Casimir bounds for Cu₄ as an open chain of 4

All 4 sites are Cu²⁺ (s = 1/2). H = Σ J Sᵢ·Sⱼ over 3 bonds (model values, cm⁻¹):
J = 30 on 1–2, 3–4
J = −10 on 2–3
Bound E₀, the lowest of its 16 energies, by splitting H into solvable pieces.

Bounds are rounded outwards (lower ones down, upper ones up). Gaps, the slack and its shares come from the printed numbers.

If H is a sum of pieces, E₀ is at least the sum of their lowest eigenvalues. S(A) sums the spins on the sites A, so S(A)² = Σ s(s+1) + 2Σ Sᵢ·Sⱼ. Two such spins of sizes a and b, coupled to c (written a ⊗ b → c), have S(A)·S(B) = [c(c+1) − a(a+1) − b(b+1)]/2. Images are under (1 4)(2 3).

Minimizing each bond, E₀ ≥ −2×30×(1/2)×(1/2 + 1) − 10×(1/2)×(1/2) = −47.5. Stars such as S₂·S(1,3) gain nothing.

Any state's mean energy bounds E₀ from above. A collinear state with 2, 3 down satisfies every bond and gives −2×7.5 − 2.5 = −17.5. In a coupled state Sᵢ acts as gᵢS(A) (projection theorem), with g = 1 at first. Joining A to B adds the energy K times the product S(A)·S(B), where K = Σ J gᵢgⱼ over the bonds between them:
  S₃ with S₄, 1/2 ⊗ 1/2 → 0: product (0 − 0.75 − 0.75)/2 = −0.75, K = 30, energy −22.5.
  S₁ with S₂, 1/2 ⊗ 1/2 → 0: product (0 − 0.75 − 0.75)/2 = −0.75, K = 30, energy −22.5.
So E₀ ≤ −2×22.5 = −45, with S = 0.

method | certified E₀ | relative gap to −45.2871
3 bonds | ≥ −47.500 | 4.9%
+ 2 stars | ≥ −47.500 | 4.9%
+ mixtures of S(A)², S(B)², S(A)·S(B) (<0.1 s) | ≥ −47.500 | 4.9%
SDP, ⟨O†O⟩ ≥ 0 for O linear in the spins (4 moments, <0.1 s) | ≥ −52.501 | 16%
SDP, O quadratic (7 moments, <0.1 s) | ≥ −45.2872 | <0.001%
collinear | ≤ −17.500 | 61%
coupled | ≤ −45.000 | 0.63%
diagonalization (blocks ≤ 3, <0.1 s) | −45.2872 to −45.2871 | 0

Uncertified ⟨Sᵢ·Sⱼ⟩, averaged over images, in the ground state (coupled state in brackets): −0.746 (−0.750) on 1–2, 0.055 (0.000) on 2–3. The last split's slack, −45.2871 + 47.5 = 2.2129, divides among its pieces by how far their means in that state (from unrounded correlations) exceed their minima:
piece | mean | minimum | share with images
−10 S₂·S₃ | −0.55 | −2.5 | 88%
30 S₁·S₂ | −22.37 | −22.5 | 12%

Diagonalization finds S = 0 for the ground state. It puts other total spins, led by 1, above −17.501, so at least 27.7861 cm⁻¹ higher.